Three bosons in a harmonic trap with a barrier, in one dimension

Three bosons (ħ = m = 1) move in the continuum on the whole line, in the potential v(x) = 0.25x² + 3 exp(−(x − 0.25)²/0.25). They have the Rydberg-dressed repulsion w(r) = 2/[1 + r⁶]. E is the lowest level, and E′ the second level.

Bounds, including those on v and orbital energies, are rounded outwards (lower ones down, upper ones up). Gaps come from the printed numbers.

Cutting the line at ±7 with Neumann conditions can only lower E, and v ≥ 12.250 outside. With one, two or three particles out there, their repulsion dropped and the rest bounded as below, the energy is at least 2.297 + 12.250 = 14.547, 0.945 + 2 × 12.250 = 25.445 or 3 × 12.250 = 36.750. So a lower bound for |x| < 7 holds on the whole line, up to 14.547.

Inside the cuts, orbitals 1 to 5 have energies of at least 0.945, 1.310, 2.213, 2.746, 3.493. Dropping w gives E ≥ 3 × 0.945 = 2.835.

A preliminary trial state gives E ≤ 4.54. Bazley's inequality w ≥ P[P(w + c)⁻¹P]⁻¹P − c holds for any projection P and shift c > 0. If P keeps the orbital products with energy under the cutoff 4.54 + 3c, all others stay at or above 4.54, and a finite matrix gives the bound. Projected singly, the pairs in the orbitals (1,1,1), even or odd under exchange, would trade means for harmonic means:
pair | number | ⟨w⟩ | 1/⟨1/(w + 0.15)⟩ − 0.15
(1,1) even | 3 | 1.356 | 0.534
First order is about 2.835 + 3 × 1.356 ≈ 6.903. The cutoff 4.99 keeps eight states and gives 4.018. The best trial state's main configurations in the first eight orbitals have these uncertified weights.
orbitals | energy | in that matrix's lowest state | in the best trial state
(1,1,2) | 2 × 0.945 + 1.310 = 3.200 | 0.7500 | 0.6908
(1,1,1) | 3 × 0.945 = 2.835 | 0.1750 | 0.1387
(1,2,3) | 0.945 + 1.310 + 2.213 = 4.468 | 0.0120 | 0.0408
(1,1,3) | 2 × 0.945 + 2.213 = 4.103 | 0.0261 | 0.0372
(1,2,5) | 0.945 + 1.310 + 3.493 = 5.748 | left out | 0.0245
(2,3,3) | 1.310 + 2 × 2.213 = 5.736 | left out | 0.0237
(1,2,2) | 0.945 + 2 × 1.310 = 3.565 | 0.0366 | 0.0100
all others | – | 0.0003 | 0.0343

Rayleigh–Ritz with walls at ±7 gives upper bounds, and gaps are relative to w's effect, 1.69.
c | cutoff | Neumann states | lower | upper | gap | time
0.15 | 4.99 | 8 | 4.01 | 4.71 | 41% | 40 ms
0.7 | 6.64 | 21 | 4.462 | 4.554 | 5.4% | 40 ms
1.5 | 9.04 | 57 | 4.513 | 4.532 | 1.1% | 50 ms
3 | 13.54 | 204 | 4.5218 | 4.5299 | 0.48% | 80 ms
7 | 25.54 | 1285 | 4.5271 | 4.5282 | 0.065% | 1.0 s
At the fixed cutoff 13.54, c = 0.15 gives 4.5018, c = 1.5 gives 4.5173, c = 3 gives 4.5218 and c = 3.3 gives only the omitted states' 13.54 − 3 × 3.3 = 3.64. Altogether 4.5271 ≤ E ≤ 4.5282.

The same method encloses the other states.
state | bound without w (inside the cuts) | main orbitals and weight | lower | upper | minus E
second level | 3.200 | (1,2,2), 73% | 5.0208 | 5.0220 | [0.4926, 0.4949]
third level | 3.565 | (1,2,3), 55% | 5.69437 | 5.69525 | [1.16617, 1.16815]

Other repulsions give:
w | E | E′ − E
0.2/[1 + r⁶] | [3.19493, 3.19503] | [0.24414, 0.24433]
0.5/[1 + r⁶] | [3.51936, 3.51970] | [0.41113, 0.41197]
1/[1 + r⁶] | [3.9046, 3.9057] | [0.4649, 0.4671]
3/[1 + r⁶] | [4.9714, 4.9771] | [0.5124, 0.5239]